Conserved strings in an Ising–XXZ model on an open chain of five sites

Each site has a spin ½ with Pauli matrices X, Y, Z, and a string is a product of these. Find the lowest eigenvalue E₀, and the next, of
  (a) H = −Z₁Z₂ − Z₂Z₃ − Z₃Z₄ − Z₄Z₅ + 4X₁X₂ + 4Y₁Y₂ + 4X₄X₅ + 4Y₄Y₅
  (b) H = 2Z₁Z₂ + 2Z₂Z₃ + 2Z₃Z₄ + 2Z₄Z₅ + X₄X₅ + Y₄Y₅ + X₁X₂ + Y₁Y₂
  (c) H = −Z₁Z₂ − 2Z₂Z₃ − 2Z₃Z₄ − Z₄Z₅ + X₁X₂ + Y₁Y₂ + X₄X₅ + Y₄Y₅
  (d) H = −Z₁Z₂ − Z₂Z₃ − Z₃Z₄ − Z₄Z₅ + 2X₄X₅ + 2Y₄Y₅ + 2X₁X₂ + 2Y₁Y₂

Lower bounds are rounded down. Percentages come from the rounded numbers as printed.

(a) A sum Σ aP of mutually anticommuting strings squares to Σ a², so it is at least −√(Σ a²). Splitting the terms into such groups,
  4Y₁Y₂ − Z₂Z₃ ≥ −√(16 + 1) = −√17
  −Z₃Z₄ + 4X₄X₅ ≥ −√(1 + 16) = −√17
  4X₁X₂ − Z₁Z₂ − Z₄Z₅ + 4Y₄Y₅ ≥ −10 (term by term)
and E₀ ≥ −10 − 2√17 ≥ −18.2463.

The independent strings q₁ = Z₁Z₂ and q₂ = Z₄Z₅ commute with each other and with every term, so each can be set to ±1. Since Y₁Y₂ = −q₁·X₁X₂, Y₄Y₅ = −q₂·X₄X₅, Z₁Z₂ = q₁, Z₄Z₅ = q₂,
  H = −q₁ − q₂ − Z₂Z₃ + (4 − 4q₁)X₁X₂ − Z₃Z₄ + (4 − 4q₂)X₄X₅.
Here Z₂Z₃ and X₁X₂ anticommute, and Z₃Z₄ and X₄X₅ anticommute, while the two groups commute. In a sector both groups and their product are traceless, so each gives a square root with either sign.

Each row is a sector. Its lowest level is the constant, if any, minus the length of each vector of coefficients.
q₁ q₂ | constant | coefficients of Z₂Z₃, X₁X₂ | coefficients of Z₃Z₄, X₄X₅ | lowest level
+ + | −2 | (−1, 0) | (−1, 0) | −4
+ − | 0 | (−1, 0) | (−1, 8) | −1 − √65 ≈ −9.062
− + | 0 | (−1, 8) | (−1, 0) | −1 − √65 ≈ −9.062
− − | 2 | (−1, 8) | (−1, 8) | 2 − 2√65 ≈ −14.125

Each choice of the q's and of the roots' signs holds two states. So E₀ = 2 − 2√65 ≈ −14.1245, with two states. The next level is −1 − √65, and the gap is −3 + √65 ≈ 5.0623. The first bound was 29% too low.

(b) Grouping the terms,
  Y₁Y₂ + 2Z₂Z₃ ≥ −√(1 + 4) = −√5
  2Z₃Z₄ + X₄X₅ ≥ −√(4 + 1) = −√5
  X₁X₂ + 2Z₁Z₂ + 2Z₄Z₅ + Y₄Y₅ ≥ −6 (term by term)
and E₀ ≥ −6 − 2√5 ≥ −10.4722.

Since Y₄Y₅ = −q₂·X₄X₅, Y₁Y₂ = −q₁·X₁X₂, Z₁Z₂ = q₁, Z₄Z₅ = q₂,
  H = 2q₁ + 2q₂ + 2Z₂Z₃ + (1 − q₁)X₁X₂ + 2Z₃Z₄ + (1 − q₂)X₄X₅.

q₁ q₂ | constant | coefficients of Z₂Z₃, X₁X₂ | coefficients of Z₃Z₄, X₄X₅ | lowest level
+ + | 4 | (2, 0) | (2, 0) | 0
+ − | 0 | (2, 0) | (2, 2) | −2 − 2√2 ≈ −4.828
− + | 0 | (2, 2) | (2, 0) | −2 − 2√2 ≈ −4.828
− − | −4 | (2, 2) | (2, 2) | −4 − 4√2 ≈ −9.657

Each choice of the q's and of the roots' signs holds two states. So E₀ = −4 − 4√2 ≈ −9.6569, with two states. The next level is −2 − 2√2, and the gap is 2 + 2√2 ≈ 4.8284. The first bound was 8.4% too low.

(c) Grouping the terms,
  Y₁Y₂ − 2Z₂Z₃ ≥ −√(1 + 4) = −√5
  −2Z₃Z₄ + X₄X₅ ≥ −√(4 + 1) = −√5
  X₁X₂ − Z₁Z₂ − Z₄Z₅ + Y₄Y₅ ≥ −4 (term by term)
and E₀ ≥ −4 − 2√5 ≥ −8.4722.

Since Y₁Y₂ = −q₁·X₁X₂, Y₄Y₅ = −q₂·X₄X₅, Z₁Z₂ = q₁, Z₄Z₅ = q₂,
  H = −q₁ − q₂ − 2Z₂Z₃ + (1 − q₁)X₁X₂ − 2Z₃Z₄ + (1 − q₂)X₄X₅.

q₁ q₂ | constant | coefficients of Z₂Z₃, X₁X₂ | coefficients of Z₃Z₄, X₄X₅ | lowest level
+ + | −2 | (−2, 0) | (−2, 0) | −6
+ − | 0 | (−2, 0) | (−2, 2) | −2 − 2√2 ≈ −4.828
− + | 0 | (−2, 2) | (−2, 0) | −2 − 2√2 ≈ −4.828
− − | 2 | (−2, 2) | (−2, 2) | 2 − 4√2 ≈ −3.657

Each choice of the q's and of the roots' signs holds two states. So E₀ = −6, with two states. The next level is −2 − 2√2, and the gap is 4 − 2√2 ≈ 1.1716. The first bound was 41% too low.

(d) Grouping the terms,
  2Y₁Y₂ − Z₂Z₃ ≥ −√(4 + 1) = −√5
  −Z₃Z₄ + 2X₄X₅ ≥ −√(1 + 4) = −√5
  2X₁X₂ − Z₁Z₂ − Z₄Z₅ + 2Y₄Y₅ ≥ −6 (term by term)
and E₀ ≥ −6 − 2√5 ≥ −10.4722.

Since Y₄Y₅ = −q₂·X₄X₅, Y₁Y₂ = −q₁·X₁X₂, Z₁Z₂ = q₁, Z₄Z₅ = q₂,
  H = −q₁ − q₂ − Z₂Z₃ + (2 − 2q₁)X₁X₂ − Z₃Z₄ + (2 − 2q₂)X₄X₅.

q₁ q₂ | constant | coefficients of Z₂Z₃, X₁X₂ | coefficients of Z₃Z₄, X₄X₅ | lowest level
+ + | −2 | (−1, 0) | (−1, 0) | −4
+ − | 0 | (−1, 0) | (−1, 4) | −1 − √17 ≈ −5.123
− + | 0 | (−1, 4) | (−1, 0) | −1 − √17 ≈ −5.123
− − | 2 | (−1, 4) | (−1, 4) | 2 − 2√17 ≈ −6.246

Each choice of the q's and of the roots' signs holds two states. So E₀ = 2 − 2√17 ≈ −6.2462, with two states. The next level is −1 − √17, and the gap is −3 + √17 ≈ 1.1231. The first bound was 68% too low.